Levels of the one-dimensional well (1 + tanh(x)) sech²(x), from integrals of the potential

On the whole line, H = −d²/dx² − g v(x), with v = (1 + tanh(x)) sech²(x). Write its levels as −κ², with κ₁ > κ₂ > …. Bound κ₁ for g = 0.3, 1, 2.2, 4, 8 and 20, using only integrals of v and its derivatives. Relative errors are in brackets.

Bounds are rounded outwards (lower ones down, upper ones up). Percentages come from the printed numbers.

The Faddeev–Zakharov trace identities say that Σκ = I₁ + m₀, Σκ³ = I₃ − 3m₂, Σκ⁵ = I₅ + 5m₄ and Σκ⁷ = I₇ − 7m₆. The I are the Korteweg–de Vries integrals below, and mₙ = −∫₀^∞ kⁿ ln|t(k)| dk/π, where t is the transmission amplitude. Since |t| ≤ 1, the mₙ are moments of a positive measure, and dropping them gives bounds that alternate in direction.

Here v′ = (1 − 2 tanh(x) − 3 tanh²(x)) sech²(x) and v″ = 2(−1 − 4 tanh(x) + 3 tanh²(x) + 6 tanh³(x)) sech²(x). Over the whole line, and enclosed in interval arithmetic,
∫v = 2
∫v² = 8/5 = 1.6
∫v³ = 32/21 ≈ 1.5238095
∫v⁴ = 256/165 ≈ 1.551515
∫v′² = 64/35 ≈ 1.828571
∫vv′² = 128/105 ≈ 1.2190476
∫v″² = 256/35 ≈ 7.314286

I₁ = (1/4)∫gv ≈ 0.5000000g
I₃ = (3/16)∫g²v² ≈ 0.3000000g²
I₅ = (5/32)∫(g³v³ − g²v′²/2) ≈ 0.2380952g³ − 0.1428571g²
I₇ = (35/256)∫(g⁴v⁴ − 2g³vv′² + g²v″²/5) ≈ 0.2121212g⁴ − 0.3333333g³ + 0.2000000g²

For g ≤ 2.2 there is exactly one level: I₁ > 0 requires one, a wall at x = 0.5 removes at most one, and a validated node count finds none on either side of it. So κ₁ lies above I₁ and I₅^(1/5) (if I₅ > 0), and below I₃^(1/3) and I₇^(1/7). Cauchy–Schwarz does better: m₂² ≤ m₀m₄ raises the lower bound, and m₄² ≤ m₂m₆ lowers the upper one. Errors are measured from the middle of the node count's interval.
- g = 0.3: the four integrals are about 0.150000, 0.0270000, −0.00642857 and 0.0107182. So κ₁ is above 0.150 (40%), and below 0.300 (21%) and 0.524 (111%). Cauchy–Schwarz leaves 0.185 (26%) to 0.280 (13%), and node counting gives 0.2485 < κ₁ < 0.2486.
- g = 1: the four integrals are about 0.500000, 0.300000, 0.0952381 and 0.0787879. So κ₁ is above 0.500 (23%) and 0.624 (3.8%), and below 0.670 (3.3%) and 0.696 (7.3%). Cauchy–Schwarz leaves 0.634 (2.3%) to 0.6548 (0.93%), and node counting gives 0.64877 < κ₁ < 0.64878.
- g = 2.2: the four integrals are about 1.10000, 1.45200, 1.84381 and 2.38773. So κ₁ is above 1.100 (2.7%) and 1.13016 (0.081%), and below 1.1324 (0.12%) and 1.1324 (0.12%). Cauchy–Schwarz leaves 1.13030 (0.069%) to 1.13128 (0.018%), and node counting gives 1.131075 < κ₁ < 1.131076.

With any number of levels, κ₁³ ≤ I₃, κ₁⁷ ≤ I₇ and κ₁² ≥ I₅/I₃. If κ₁³ has to exceed I₃/2, then κ₁⁵ + (I₃ − κ₁³)^(5/3) ≥ I₅ is stronger.
- g = 4: the four integrals are about 2.00000, 4.80000, 12.9524 and 36.1697. So κ₁ is below 1.687 (1.1%) and 1.66964 (0.028%), and above 1.642 (1.6%) and 1.6678 (0.082%). As I₁ exceeds the best upper bound, there are at least two levels. Node counting gives 1.669166 < κ₁ < 1.669167, and numerically κ ≈ 1.669 and 0.4870, whose cubes make up 99% of I₃.
- g = 8: the four integrals are about 4.00000, 19.2000, 112.762 and 710.982. So κ₁ is below 2.68 (5.1%) and 2.5552 (0.19%), and above 2.42 (5.1%) and 2.54977 (0.021%). As I₁ exceeds the best upper bound, there are at least two levels. Node counting gives 2.550295 < κ₁ < 2.550296, and numerically κ ≈ 2.550, 1.374 and 0.1514, whose cubes make up 99.9% of I₃.
- g = 20: the four integrals are about 10.0000, 120.000, 1847.62 and 31352.7. So κ₁ is below 4.94 (14%) and 4.389 (1.6%), and above 3.92 (9.3%) and 4.03 (6.7%). As I₁ exceeds twice the best upper bound, there are at least three levels. Node counting gives 4.3215 < κ₁ < 4.3216, and numerically κ ≈ 4.3215, 3.1524, 1.9602 and 0.73324, whose cubes make up 99.97% of I₃.